The best order of 8 unequal parallel dipoles in a quartic well

8 classical particles move on the x axis: 5 of kind A (moment q = 1, trap energy 0.25x⁴), 2 of kind B (moment q = 4, trap energy x⁴) and 1 of kind C (moment q = 9, trap energy 2.25x⁴). A pair at distance r adds qq′/r³. Find the order in the ground state, and enclose its energy E₀.

Bounds, including the cost of other orders, are rounded outwards (lower ones down, upper ones up), and the closest rival's energy down and its slack up. Percentages come from the printed bounds.

In a fixed order each pair energy is convex in x′ − x, so it lies above its tangent at trial positions, a constant force 3qq′/r⁴. The particles then decouple. With G the net force on one from the others, minimizing qx⁴/4 − Gx gives E ≥ E_trial − Σ [qx⁴/4 − Gx + ¾(G⁴/q)^(1/3)] for that whole order. Take AABBACAA at −2.9, −2.29, −1.5, −0.48, 0.29, 1.23, 2.21, 2.84. For each later particle, a row gives the distance, the pair energy and the force on that particle.
A₁ | 0.61, 4.4057, 21.667 | 1.4, 1.4577, 3.124 | 2.42, 0.2822, 0.35 | 3.19, 0.0308, 0.029 | 4.13, 0.1278, 0.093 | 5.11, 0.0075, 0.004 | 5.74, 0.0053, 0.003
A₂ | 0.79, 8.1129, 30.809 | 1.81, 0.6746, 1.118 | 2.58, 0.0582, 0.068 | 3.52, 0.2064, 0.176 | 4.5, 0.011, 0.007 | 5.13, 0.0074, 0.004
B₃ | 1.02, 15.0772, 44.345 | 1.79, 0.6974, 1.169 | 2.73, 1.7694, 1.944 | 3.71, 0.0783, 0.063 | 4.34, 0.0489, 0.034
B₄ | 0.77, 8.7617, 34.136 | 1.71, 7.1997, 12.631 | 2.69, 0.2055, 0.229 | 3.32, 0.1093, 0.099
A₅ | 0.94, 10.8357, 34.582 | 1.92, 0.1413, 0.221 | 2.55, 0.0603, 0.071
C₆ | 0.98, 9.5623, 29.272 | 1.61, 2.1566, 4.018
A₇ | 0.63, 3.9992, 19.044
particle | G | qx³ | slack
A₁ | −25.27 | −24.389 | 0.015
A₂ | −10.515 | −12.009 | 0.073
B₃ | −13.622 | −13.5 | 0.00028
B₄ | −1.282 | −0.442 | 0.096
A₅ | 0.528 | 0.024 | 0.17
C₆ | 16.136 | 16.748 | 0.0046
A₇ | 10.752 | 10.794 | 6.0×10⁻⁵
A₈ | 23.273 | 22.906 | 0.0028
The rows' pair energies sum to 6.317 + 9.0705 + 17.6712 + 16.2762 + 11.0373 + 11.7189 + 3.9992, and the trap adds 57.0516. The minimum for AABBACAA is therefore in [132.78, 133.15].

trial for AABBACAA | lower | upper | gap/E₀
equal spacing 0.8 from −2.9, matched to the equilibrium | −286 | 150 | 327%
equilibrium rounded to 0.1 | 97 | 134 | 28%
equilibrium rounded to 0.01 | 132.78 | 133.15 | 0.28%
equilibrium rounded to 0.001 | 133.087 | 133.137 | 0.038%

The closest rival, AAACBBAA, taken at −2.933, −2.326, −1.76, −0.826, 0.433, 1.467, 2.259, 2.879, has the unbalanced forces 0.046, −0.158, 0.141, −0.079, 0.074, −0.047, 0.068, −0.05, so it can't go below its energy less its slack, 134.447 − 0.004 = 134.443. Certifying all 84 orders (up to reflection) at their equilibria, in interval arithmetic, took 0.1 s. The table has the lowest 14 and the highest two.
rank | order | spacings | E, at least
1 | AABBACAA | 0.62, 0.79, 1.02, 0.77, 0.94, 0.98, 0.63 | 133.1360
2 | AAACBBAA | 0.61, 0.57, 0.93, 1.26, 1.03, 0.79, 0.62 | 134.44
3 | AABACBAA | 0.62, 0.79, 0.77, 0.94, 1.24, 0.79, 0.62 | 134.61
4 | AABABCAA | 0.61, 0.78, 0.75, 0.76, 1.24, 0.98, 0.63 | 134.70
5 | AAACABBA | 0.60, 0.56, 0.93, 0.94, 0.77, 1.03, 0.88 | 135.15
6 | AAABBCAA | 0.60, 0.55, 0.75, 1.03, 1.25, 0.98, 0.63 | 135.37
7 | AABACABA | 0.62, 0.79, 0.77, 0.94, 0.93, 0.77, 0.88 | 135.67
8 | AACABABA | 0.63, 0.98, 0.93, 0.76, 0.74, 0.75, 0.87 | 135.67
9 | AAABCBAA | 0.60, 0.56, 0.76, 1.25, 1.25, 0.79, 0.62 | 136.57
10 | AAACBABA | 0.60, 0.56, 0.93, 1.24, 0.76, 0.76, 0.88 | 136.65
11 | AACAABBA | 0.63, 0.97, 0.90, 0.54, 0.74, 1.01, 0.87 | 136.80
12 | AAABACBA | 0.60, 0.55, 0.75, 0.77, 0.94, 1.24, 0.88 | 137.32
13 | AAABCABA | 0.60, 0.56, 0.75, 1.24, 0.94, 0.77, 0.88 | 137.56
14 | AABAACBA | 0.61, 0.78, 0.74, 0.54, 0.91, 1.24, 0.88 | 138.03
83 | BBAAAAAC | 0.97, 0.68, 0.48, 0.48, 0.48, 0.49, 0.84 | 174.14
84 | BAAAAABC | 0.69, 0.49, 0.48, 0.48, 0.49, 0.68, 1.14 | 175.84
The first equilibrium's energy is at most 133.1361. So 133.1360 ≤ E₀ ≤ 133.1361, and the ground state is AABBACAA. Any inequivalent order costs at least 1.3 more, about 0.98% of E₀.